Delsarte–Yudin bounds for 53 particles on the sphere S² with the logarithmic repulsion −ln r

N = 53 classical particles lie on the unit sphere in ℝ³, and r is the chord between two. The energy E sums −ln r over all 1378 pairs, and E₀ is its minimum.

Bounds are rounded outwards (lower ones down, upper ones up). Gaps come from the printed bounds, and shares of the gap are rounded so that they add up.

With t = x·y = 1 − r²/2, a pair has f(t) = −½ ln(2 − 2t). The zonal polynomials of S² are P₁ = t, P₂ = (3t² − 1)/2, P₃ = (5t³ − 3t)/2, P₄ = (35t⁴ − 30t² + 3)/8, P₅ = (63t⁵ − 70t³ + 15t)/8, P₆ = (231t⁶ − 315t⁴ + 105t² − 5)/16, P₇ = (429t⁷ − 693t⁵ + 315t³ − 35t)/16, … By the addition theorem, each structure factor S_k = 1 + (2/53) Σ_pairs P_k(t) is a sum of squares. For h = Σ c_k P_k,
E = 1404.5 c₀ − 26.5 h(1) + Σ_pairs (f − h) + 26.5 Σ_(k≥1) c_k S_k,
so E₀ ≥ 1404.5 c₀ − 26.5 h(1) if h ≤ f and c₁, c₂, … ≥ 0.

Where should h touch f? The uniform moments are ⟨t^j⟩ = 0, 1/3, 0, 1/5, 0, 1/7, 0, 1/9, 0, … If S₁ to S_m vanished, a particle's 52 partners would have Σ t^j = 53⟨t^j⟩ − 1 = −1, 50/3, −1, 48/5, −1, 46/7, −1, 44/9, −1, … up to j = m. Rule m, the Gauss or Radau quadrature for these sums, puts w partners at each root t of a polynomial. As f's derivatives are nonnegative, its Hermite interpolant there is an h ≤ f. Each has c_k ≥ 0, and proves E₀ ≥ 26.5 Σ w f. The last column is the rule's own 1 + Σ w P_(m+1)(t), which no real configuration can make negative. The table skips some m, and its entries are calculated from the unrounded t and w.
m | polynomial | t (w) | f(t) | lower bound | S_(m+1)
1 | 52t + 1 | −0.019 (52) | −0.3561 | −491 | −25
2 | (t + 1)(153t − 47) | −1 (12.99), 0.307 (39.02) | −0.6931, −0.1631 | −407.2 | −27
3 | 147t² + 6t − 47 | −0.586 (25.95), 0.545 (26.05) | −0.5773, 0.04760 | −364.1 | −19
4 | (t + 1)(235t² − 82t − 47) | −1 (5.76), −0.306 (26.57), 0.655 (19.67) | −0.6931, −0.4799, 0.1848 | −347.3 | −19
7 | 1295t⁴ + 140t³ − 1050t² − 60t + 99 | −0.865 (8.94), −0.359 (16.78), 0.302 (16.84), 0.815 (9.44) | −0.6583, −0.5001, −0.1672, 0.4975 | −328.56 | −12
9 | 1764t⁵ + 315t⁴ − 1820t³ − 210t² + 360t + 15 | −0.910 (6.01), −0.558 (12.16), −0.041 (14.5), 0.480 (12.39), 0.851 (6.95) | −0.6702, −0.5682, −0.3667, −0.01999, 0.6050 | −325.950 | −8.5
11 | 3927t⁶ + 1386t⁵ − 4725t⁴ − 1260t³ + 1365t² + 210t − 55 | −0.938 (4.15), −0.690 (8.78), −0.300 (11.52), 0.148 (11.83), 0.563 (9.77), 0.864 (5.96) | −0.6775, −0.6089, −0.4777, −0.2662, 0.06702, 0.6502 | −325.325 | −3.0
12 | (t + 1)(4719t⁶ + 594t⁵ − 5445t⁴ − 540t³ + 1485t² + 90t − 55) | −1 (0.87), −0.882 (5.2), −0.617 (8.69), −0.243 (10.85), 0.178 (11.14), 0.572 (9.39), 0.865 (5.87) | −0.6931, −0.6626, −0.5867, −0.4553, −0.2483, 0.07783, 0.6540 | −325.289 | 3.6
At m = 13, the rule has a root outside (−1, 1). Rule 12 has S₁₄ = 13, S₁₅ = −4.0, S₁₆ = −2.6, S₁₇ = 0.78, S₁₈ = 0.038.

For an explicit h of degree 7, round the nodes to −0.9, −0.9, −0.4, −0.4, 0.3, 0.3, 0.8, 0.8 (doubled where h is tangent). Calculated unrounded and shown to 5 decimals, f's divided differences are
order 0: −0.6675, −0.6675, −0.51481, −0.51481, −0.16824, −0.16824, 0.45815, 0.45815
order 1: 0.26316, 0.30538, 0.35714, 0.49511, 0.71429, 1.25276, 2.5
order 2: 0.08445, 0.10352, 0.19709, 0.31312, 1.07695, 2.49447
order 3: 0.03815, 0.07797, 0.16575, 0.63653, 2.83504
order 4: 0.03319, 0.07315, 0.39232, 1.83209
order 5: 0.0333, 0.18775, 1.19981
order 6: 0.09085, 0.59533
order 7: 0.29675
h = −0.6675 + 0.26316(t + 0.9) + 0.08445(t + 0.9)² + 0.03815(t + 0.9)²(t + 0.4) + 0.03319(t + 0.9)²(t + 0.4)² + 0.0333(t + 0.9)²(t + 0.4)²(t − 0.3) + 0.09085(t + 0.9)²(t + 0.4)²(t − 0.3)² + 0.29675(t + 0.9)²(t + 0.4)²(t − 0.3)²(t − 0.8)
= −0.3486 + 0.50207t + 0.28889t² + 0.15533t³ − 0.10988t⁴ + 0.01914t⁵ + 0.44695t⁶ + 0.29675t⁷
= −0.21043 + 0.70239 P₁ + 0.34264 P₂ + 0.19654 P₃ + 0.11419 P₄ + 0.0633 P₅ + 0.03096 P₆ + 0.01107 P₇.
Here f − h = (t + 0.9)²(t + 0.4)²(t − 0.3)²(t − 0.8)² f⁽⁸⁾(ξ)/40320 ≥ 0, h(1) = 1.2507 and E₀ ≥ −328.7.

Rule 12 violates S₁₅ ≥ 0. Linear programs go further, with h ≤ f proved in interval arithmetic.
degree | k > 12 held at S_k ≈ 0 | nearest shells t (w) with w ≥ 0.01, uncertified | lower bound | next S_k ≤ −0.002 (k ≤ 34) | seconds
15 | 15 | 0.182 (11.03), 0.573 (9.36), 0.865 (5.86) | −325.287 | S₁₆ = −6.7 | 0.08
16 | 15, 16 | 0.195 (10.49), 0.575 (9.24), 0.865 (5.85) | −325.282 | S₁₇ = −6.3 | 0.1
17 | 15, 16, 17 | 0.228 (8.59), 0.579 (9.01), 0.865 (5.83) | −325.276 | S₁₈ = −6.1 | 0.09
18 | 15, 16, 17, 18 | 0.304 (4.93), 0.585 (8.6), 0.866 (5.8) | −325.269 | S₁₉ = −5.7 | 0.1
34 | 15, 16, 17, 18, 19, 20, 21, 22, 25, 26, 29, 30, 31, 32, 33, 34 | 0.503 (5.2), 0.621 (4.96), 0.866 (5.71) | −325.254 | – | 0.2

The best of 1000 numerical descents has, numerically, the point group C2v and 17 kinds of site, with t from −1 to 0.890. Its verified energy gives −325.254 ≤ E₀ ≤ −325.138. Random positions average −266.16, so the correlation energy (the amount that the upper bound saves) is 58.98. Relative to the correlation energy, the gap is 281% at degree 1, 139% at 2, 66% at 3, 38% at 4, 5.8% at 7, 1.4% at 9, 0.32% at 11, 0.26% at 12, 0.25% at 15, 0.24% at 16, 0.23% at 17, 0.22% at 18 and 0.20% at 34.

Of the remaining gap of 0.116, Σ (f − h) supplies 36.8% (all shares are uncertified, and from unrounded values). Here the trial's pairs are assigned to the relaxed optimum's nearest shell in t, for the first 7 of 15:
r | partners, relaxed | partners, trial | share of gap
0.517 | 5.71 | 5.89 | 35.6%
0.871 | 4.96 | 4.98 | 0.8%
0.997 | 5.20 | 5.4 | 0.3%
1.271 | 7.98 | 7.36 | 0.1%
1.401 | 4.06 | 3.43 | under 0.1%
1.472 | 0.50 | 2.11 | under 0.1%
1.591 | 6.58 | 4.68 | under 0.1%
The S_k supply 63.2%, with 24.0% from those that the next table leaves out. Forbidding P_k at degree 34 adds the last column to the relative gap. A 0 means zero within the solvers' tolerance.
k | c_k | relaxed S_k | trial S_k | share of gap | loss
1 | 0.722 | 0 | 0 | 0% | 848%
2 | 0.372 | 0 | 1.6×10⁻⁵ | 0.1% | 239%
9 | 0.0140 | 0 | 0.040 | 12.9% | 2.3%
10 | 0.00681 | 0 | 0.046 | 7.2% | 1.0%
11 | 0.00269 | 0 | 0.017 | 1.0% | 0.35%
12 | 0.000685 | 0 | 1.0 | 15.8% | 0.014%
13 | 0 | 7.2 | 6.2 | 0% | 0
14 | 0 | 4.3 | 3.1 | 0% | 0
15 | 0.000238 | 0 | 0.40 | 2.2% | 0.029%

No slack term can exceed the gap, so a ground state has every r ≥ 0.26 (by interval bounds on the last f − h; the trial's least is 0.469) and S₁ ≤ 0.116/(26.5c₁) ≤ 0.0061, or |Σx| ≤ 0.57.